Is there a gap in a qutrit chain with the move 02 ↔ 11?

Each site of an infinite chain has the states |0⟩, |1⟩, |2⟩, and H = Σhᵢ, where hᵢ acts on 2 consecutive sites as P₁ + (1/2)P₂, with orthogonal projectors on
P₁: |02⟩ − 2|11⟩
P₂: the span of |01⟩, |20⟩
Bound Δ, the infimum of the positive spectrum over all finite defects and domain walls between zero-energy states.

All bounds are rounded outwards (lower ones down, upper ones up). The percentage width comes from the printed bounds.

The moves conserve the count N(1) + 2N(2). Up to period 3, the repeating patterns on which no term acts are 0, 2, 12 and 122.

Upper bounds. H maps a finite defect in such patterns only to other shapes and positions of it, and any positive level among these is at least Δ. A search of thousands of defects for low levels gave these examples:
- …222 000… cannot move. On it H = 1/2.
- …222 0 222… and …222 11 222… form a closed class, which stays in place. On it 10H = [[7,−4], [−4,8]]. Here the lowest level is (15 − √65)/20 ≤ 0.3469.
- …000 222… and …000 11 222… form a closed class, which stays in place. On it 10H = [[2,−4], [−4,13]]. Here the lowest level is (15 − √185)/20 ≤ 0.0699265.

On 3 sites, h₁+h₂ splits the strings on which it acts into connected classes:
001 (and 6 more with this spectrum): 1/2
002 011: [[2,−4], [−4,13]]/10, characteristic polynomial 10x² − 15x + 1, eigenvalues (15 − √185)/20, (15 + √185)/20
020 110 (and 1 more with this spectrum): [[7,−4], [−4,8]]/10, characteristic polynomial 10x² − 15x + 4, eigenvalues (15 − √65)/20, (15 + √65)/20
021 102 111: [[1,0,−2], [0,1,−2], [−2,−2,8]]/5, eigenvalues 0, 1/5, 9/5
022 112: [[1,−2], [−2,4]]/5, eigenvalues 0, 1
201: 1

Lower bounds. Let εₘ be the least nonzero level of m consecutive terms with open ends. Terms more than 1 apart commute, so their products are ≥ 0, and ‖h‖ ≤ 1. Squaring the block and adding its translates, as Knabe did, then gives Δ ≥ (mεₘ − 1)/(m − 1), which no length below makes positive. More flexibly, a semidefinite program makes Σᵢⱼhᵢhⱼ/(m − |i − j|) − γΣhᵢ/m + Y⊗1 − 1⊗Y ≥ 0 on the block, where Y acts on the excited states of m − 1 terms, within each class of strings that they connect. Over all translates Y cancels and only distant products are missing, so H² ≥ γH and Δ ≥ γ.
m | largest matrix | εₘ ≥ | in the class of | unknowns in Y | γ | seconds
2 | 3 | 0.0699 | 002 | 3 | fails (≈ −0.60) | 0.01
3 | 5 | 0.0699 | 0002 | 21 | fails (≈ −0.20) | 0.03
4 | 8 | 0.0699 | 00002 | 97 | 0.0699264 | 0.3
5 | 13 | 0.0699 | 000002 | – | not run | 0.09
6 | 21 | 0.0699 | 0000002 | – | not run | 0.2
7 | 34 | 0.0699 | 00000002 | – | not run | 0.7

What mattered at m = 4. Each version of that inequality is limited by a worst block state (uncertified), whose products at distance 0, 1, … add up to about the best γ, in units of its energy. With Y = 0 it has 13, 32, 37, 18% of its energy on successive terms (averaged over degenerate states), whereas Y forces equal shares.
version | % of its energy in the leading parts of h | products by distance | γ
Y = 0 | P₁: 83, P₂: 17 | 0.916, −1.117, ≈0, ≈0 | none
no products beyond distance 1 | P₁: 88, P₂: 12 | 0.942, −1.172 | none
full | P₂: 68, P₁: 32 | 0.6581, −0.5882, ≈0, ≈0 | 0.0699264

So 0.0699264 ≤ Δ ≤ 0.0699265, a width of under 0.001% of the upper bound.